The order of the low levels of BHe₂⁷⁺ (isosceles triangle with apex angle 90°, R = 0.8 bohr)

Two electrons move in the continuum around fixed nuclei: He(1) and He(2) are each a distance R from B, at an angle of 90°, where R = 0.8. In atomic units Ĥ = h₁ + h₂ + 1/r₁₂, with h = −∇²/2 − 2/r_He(1) − 5/r_B − 2/r_He(2). Energies omit the nuclear repulsion, 2·10/0.8 + 4/1.131 ≈ 28.54. The point group is C2v, with He(1) at (0, 0.57, −0.31), B at (0, 0, 0.25) and He(2) at (0, −0.57, −0.31). Levels are numbered 1¹A₁, 2¹A₁, … in each sector. How much of their order can be proved?

Bounds are rounded outwards (lower ones down, upper ones up). Gaps come from the printed numbers.

The states of h below −3 are counted by the eigenvalues above 1 of its Birman–Schwinger kernel. Expanding that in 1518 Sturmians, with a bound on the rest, shows that eigenvalue number 15 is at most 0.95, so there are only 14: 7×a₁ + 3×b₂ + 3×b₁ + a₂. Gaussian orbitals |i⟩ approximate those, and 3×b₂ + 5×a₁ + a₂ + 2×b₁ more allow for correlation. Bounds on their residuals prove h ≥ Σ eᵢ|i⟩⟨i| − 3(1 − P), where P projects on all 25. These are the main ones used below, with their radius about the centre of charge, their mean inverse distance from each kind of centre (which shows where they sit) and their e:

orbital | √⟨r²⟩ | ⟨1/r_He(1)⟩ | ⟨1/r_B⟩ | e
1a₁ | 0.413 | 1.29 | 4.95 | −17.578
2a₁ | 0.755 | 1.76 | 1.69 | −9.165
1b₂ | 0.800 | 1.75 | 1.43 | −8.685
1b₁ | 0.867 | 1.08 | 1.49 | −7.096
3a₁ | 1.1 | 0.87 | 1.47 | −6.274
2b₂ | 1.2 | 1.10 | 1.13 | −4.887
4a₁ | 1.3 | 1.03 | 0.90 | −4.609

Without repulsion a configuration has its bare energy, the sum of its e. A state with an electron outside P is only known to lie above −17.578 − 3 = −20.578, a ceiling on every bound from these orbitals. Bazley's projection restores part of the repulsion: by Cauchy–Schwarz, 1/r₁₂ is at least the operator that is (Q r₁₂ Q)⁻¹ on a set Q of configurations and 0 elsewhere, so that replacement lowers every level. Here Q holds all 625 products, and the true Ĥ in the same space gives upper bounds (11 s). Each gap is relative to the level's distance below the one-electron ion at −17.576.

level | leading configuration (uncertified) | its bare energy | lower | upper | gap
1¹A₁ | (1a₁)² 98% | −17.578 − 17.578 = −35.156 | −32.484 | −32.209 | 1.9%
1³A₁ | 1a₁ 2a₁ over 99% | −17.578 − 9.165 = −26.743 | −25.510 | −25.483 | 0.34%
2¹A₁ | 1a₁ 2a₁ 98% | −17.578 − 9.165 = −26.743 | −25.233 | −25.119 | 1.5%
1³B₂ | 1a₁ 1b₂ over 99% | −17.578 − 8.685 = −26.263 | −25.024 | −24.998 | 0.35%
1¹B₂ | 1a₁ 1b₂ 98% | −17.578 − 8.685 = −26.263 | −24.869 | −24.809 | 0.83%
1³B₁ | 1a₁ 1b₁ 99% | −17.578 − 7.096 = −24.674 | −23.432 | −23.404 | 0.48%
1¹B₁ | 1a₁ 1b₁ 97% | −17.578 − 7.096 = −24.674 | −23.281 | −23.215 | 1.2%
2³A₁ | 1a₁ 3a₁ 98% | −17.578 − 6.274 = −23.852 | −22.748 | −22.722 | 0.51%
3¹A₁ | 1a₁ 3a₁ 96% | −17.578 − 6.274 = −23.852 | −22.600 | −22.521 | 1.6%
2³B₂ | 1a₁ 2b₂ 99% | −17.578 − 4.887 = −22.465 | −21.492 | −21.430 | 1.6%
2¹B₂ | 1a₁ 2b₂ 97% | −17.578 − 4.887 = −22.465 | −21.454 | −21.365 | 2.3%
3³A₁ | 1a₁ 4a₁ 97% | −17.578 − 4.609 = −22.187 | −21.368 | −21.327 | 1.1%
4¹A₁ | 1a₁ 4a₁ 98% | −17.578 − 4.609 = −22.187 | −21.349 | −21.296 | 1.4%

The same calculation puts every other level at −21.048 or above, so exactly 7·1 + 6·3 = 25 states lie lower, counting each level's spin and spatial degeneracy. The proved order is 1¹A₁ < 1³A₁ < 2¹A₁ < 1³B₂ < 1¹B₂ < 1³B₁ < 1¹B₁ < 2³A₁ < 3¹A₁ < {2³B₂, 2¹B₂, 3³A₁, 4¹A₁}, with chains of overlapping enclosures in braces. Within braces, 2³B₂ lies below 3³A₁ and 4¹A₁; 2¹B₂ lies below 4¹A₁.

Separate Temple–Lehmann bounds with correlated Gaussians narrow 1¹A₁ to [−32.2222446, −32.2221795], 1³A₁ to [−25.486606, −25.486416], 2¹A₁ to [−25.13178, −25.13113] and 1³B₂ to [−25.001021, −25.000885].

Where one configuration makes up at least half of both a triplet and a singlet of the same symmetry, the best of these enclosures test Hund's rule. The means are those of the pure configuration in each spin:

configuration | levels | ⟨r₁₂⟩ | ⟨1/r₁₂⟩ | singlet − triplet | lower level
1a₁ 2a₁ | 1³A₁, 2¹A₁ | 0.899, 0.824 | 1.28, 1.67 | [0.354636, 0.355476] | triplet
1a₁ 1b₂ | 1³B₂, 1¹B₂ | 0.898, 0.825 | 1.29, 1.52 | [0.131885, 0.192021] | triplet
1a₁ 1b₁ | 1³B₁, 1¹B₁ | 0.904, 0.833 | 1.31, 1.56 | [0.123, 0.217] | triplet
1a₁ 3a₁ | 2³A₁, 3¹A₁ | 1.02, 0.982 | 1.16, 1.42 | [0.122, 0.227] | triplet
1a₁ 2b₂ | 2³B₂, 2¹B₂ | 1.14, 1.12 | 1.06, 1.15 | [−0.024, 0.127] | undecided
1a₁ 4a₁ | 3³A₁, 4¹A₁ | 1.34, 1.33 | 0.880, 0.912 | [−0.022, 0.072] | undecided